Bounds on the magnetization curve of the spin-1/2 Heisenberg antiferromagnet on a bond-depleted simple cubic lattice, J = (1, 1/2)

Spins 1/2 sit on an infinite simple cubic lattice with 1/2 of its bonds removed. Its 3D cell has eight sites (A1 to A4, B1 to B4), and B2(1,0,1) is B2 shifted by (1,0,1) cells. Each cell's twelve bonds form two symmetry classes:
class 1, J₁ = 1: A1–A2, A1–A4, A2–A3, A3–A4 (making squares)
class 2, J₂ = 1/2: A1–B2(1,0,1), A1–B3, A2–B1, A2–B4(1,0,0), A3–B2, A3–B3(1,−1,0), A4–B1(1,−1,1), A4–B4 (making chains)
H = Σ J Sᵢ·Sⱼ − h Σ Sᶻᵢ counts each bond once, with ħ = 1. Bound the ground-state energy per site e at every h ≥ 0, and the field h* at which all spins become polarized.

Decimal bounds and ranges are rounded outwards (lower ends down, upper ends up). Gaps come from the rounded bounds.

Let c₁, c₂ be the mean of ⟨S·S⟩ over each class, and m that of ⟨Sᶻ⟩, which by site letter is m = (1/2)m(A) + (1/2)m(B). Then e = (1/2)c₁ + (1/2)c₂ − hm. A piece with total spin T has Tᶻ ≤ T, so any rising line under its levels, plotted against T, is an operator inequality in Tᶻ. Averaged over the piece's symmetry copies, it holds for these means in any state. S₁, S₂, … are a piece's spins as listed, and a sum of spins shares its letter with its quantum number.

The bond A1–A2 has levels −3/4, 1/4 at T = 0, 1, so c₁ ≥ max[−3/4, 2m(A) − 3/4].
The bond A1–B2(1,0,1) likewise gives c₂ ≥ max[−3/4, m(A) + m(B) − 3/4].
(a) On the four-arm star {A1, A2, A4, B3, B2(1,0,1)}, K = S₂+S₃+S₄+S₅ and T = S₁+K give S₁·K = (1/2)T(T+1) − (1/2)K(K+1) − 3/8. Its lowest level for each T is −1, −3/2, 1 at T = 1/2, 3/2, 5/2, and Tᶻ averages to 3m(A) + 2m(B). So
  2c₁ + 2c₂ ≥ max[−3/2, (15/2)m(A) + 5m(B) − 21/4].
(b) On the square {A1, A3, A2, A4} (opposite corners first), K = S₁+S₂, L = S₃+S₄ and T = K+L give K·L = (1/2)T(T+1) − (1/2)L(L+1) − (1/2)K(K+1). Its lowest level for each T is −2, −1, 1 at T = 0, 1, 2, and Tᶻ averages to 4m(A). So
  4c₁ ≥ max[−2, 4m(A) − 2, 8m(A) − 3].
(c) On the two-arm star {A1, B3, B2(1,0,1)}, K = S₂+S₃ and T = S₁+K give S₁·K = (1/2)T(T+1) − (1/2)K(K+1) − 3/8. Its lowest level for each T is −1, 1/2 at T = 1/2, 3/2, and Tᶻ averages to m(A) + 2m(B). So
  2c₂ ≥ max[−1, (3/2)m(A) + 3m(B) − 7/4].

Minimizing e under these, with c₁ ≤ 1/4, c₂ ≤ 1/4, |m(A)| ≤ 1/2 and |m(B)| ≤ 1/2, gives a broken line:
h | optimal c₁, c₂ | optimal m(A), m(B) | e ≥
0 to 3/2 | −1/2, −1/4 | 0, 5/12 | −3/8 − (5/24)h
3/2 to 7/4 | −1/2, −1/8 | 0, 1/2 | −5/16 − (1/4)h
7/4 to 11/4 | −1/4, 1/16 | 1/4, 1/2 | −3/32 − (3/8)h
above 11/4 | 1/4, 1/4 | 1/2, 1/2 | 1/4 − (1/2)h
As e is concave in h, and its slope is at least −1/2, only the corners need proof, each by a positive combination of the inequalities:
  h = 0: e = (1/2)(c₁ + c₂) ≥ −3/8
  h = 3/2: e = (1/8)c₁ + (3/8)(c₁ − m(A)) + (1/8)(4c₂ − 3m(A) − 6m(B)) ≥ −1/16 − 3/16 − 7/16 = −11/16
  h = 7/4: e = (1/8)(−m(B)) + (1/2)(c₁ − m(A)) + (1/8)(4c₂ − 3m(A) − 6m(B)) ≥ −1/16 − 1/4 − 7/16 = −3/4
  h = 11/4: e = (5/8)(−m(B)) + (1/2)(c₁ − 2m(A)) + (1/8)(4c₂ − 3m(A) − 6m(B)) ≥ −5/16 − 3/8 − 7/16 = −9/8

Trial states give upper bounds. In the cone state the spins have azimuth 0° at A1, 180° at A2, 0° at A3, 180° at A4, 0° at B1, 180° at B2, 180° at B3, 0° at B4 in every cell, and one polar angle θ. So e ≤ −(1/4) sin²θ + (1/4) cos²θ − (1/2)h cos θ, which is least at cos θ = (1/2)h, up to 1.
State 1 has A1, A3, B1 and B4 down and the rest up: c₁ = −1/4, c₂ = −1/4 and m = 0, so e ≤ −1/4.
State 2 has each class-1 square at its lowest level with T = Tᶻ = 0, and the other spins up: c₁ = −1/2, c₂ = 0 and m = 1/4, so e ≤ −1/4 − (1/4)h.
State 3 has each class-1 square at its lowest level with T = Tᶻ = 1, shared equally by its sites, and the other spins up: c₁ = −1/4, c₂ = 1/8 and m = 3/8, so e ≤ −1/16 − (3/8)h.
State 4 has all spins up: c₁ = 1/4, c₂ = 1/4 and m = 1/2, so e ≤ 1/4 − (1/2)h.

The pieces are added one at a time below. Gaps are relative to 0.250, the size of the trial energy at h = 0. The last column is what the inequalities allow once e is at most the trial energy, before that is rounded.
h | e ≥ from bonds | with (a) | with (b) | with (c) | e ≤ | gap | m over its saturated value
0 | −0.750 | −0.375 | −0.375 | −0.375 | −0.250 (state 1) | 50% | ≤ 0.58
0.5 | −0.750 | −0.521 | −0.500 | −0.480 | −0.375 (state 2) | 42% | ≤ 0.60
1 | −0.750 | −0.667 | −0.625 | −0.584 | −0.500 (state 2) | 34% | 0.25 to 0.67
1.5 | −0.875 | −0.813 | −0.750 | −0.688 | −0.625 (state 2) | 25% | 0.33 to 0.80
2 | −1.000 | −0.959 | −0.875 | −0.844 | −0.812 (state 3) | 13% | 0.50 to 0.84
2.5 | −1.125 | −1.105 | −1.063 | −1.032 | −1.000 (state 4) | 13% | 0.66 to 1.00

Above h = 11/4 the lower bound equals the polarized state's energy, so h* ≤ 11/4. The cone is lower than that state up to h = 2. Small tilts εu, with u = 4, −4, 4, −4, 1, −1, −1, 1 on A1, A2, A3, A4, B1, B2, B3, B4, do better. As Σ(uᵢ − uⱼ)² is 256 and 200 by class, they change a cell's energy by ε²/2 times hΣSᵢuᵢ² − ΣJSᵢSⱼ(uᵢ − uⱼ)² = 34h − 89, which is negative for h < 89/34. So 2.617 ≤ h* ≤ 2.750.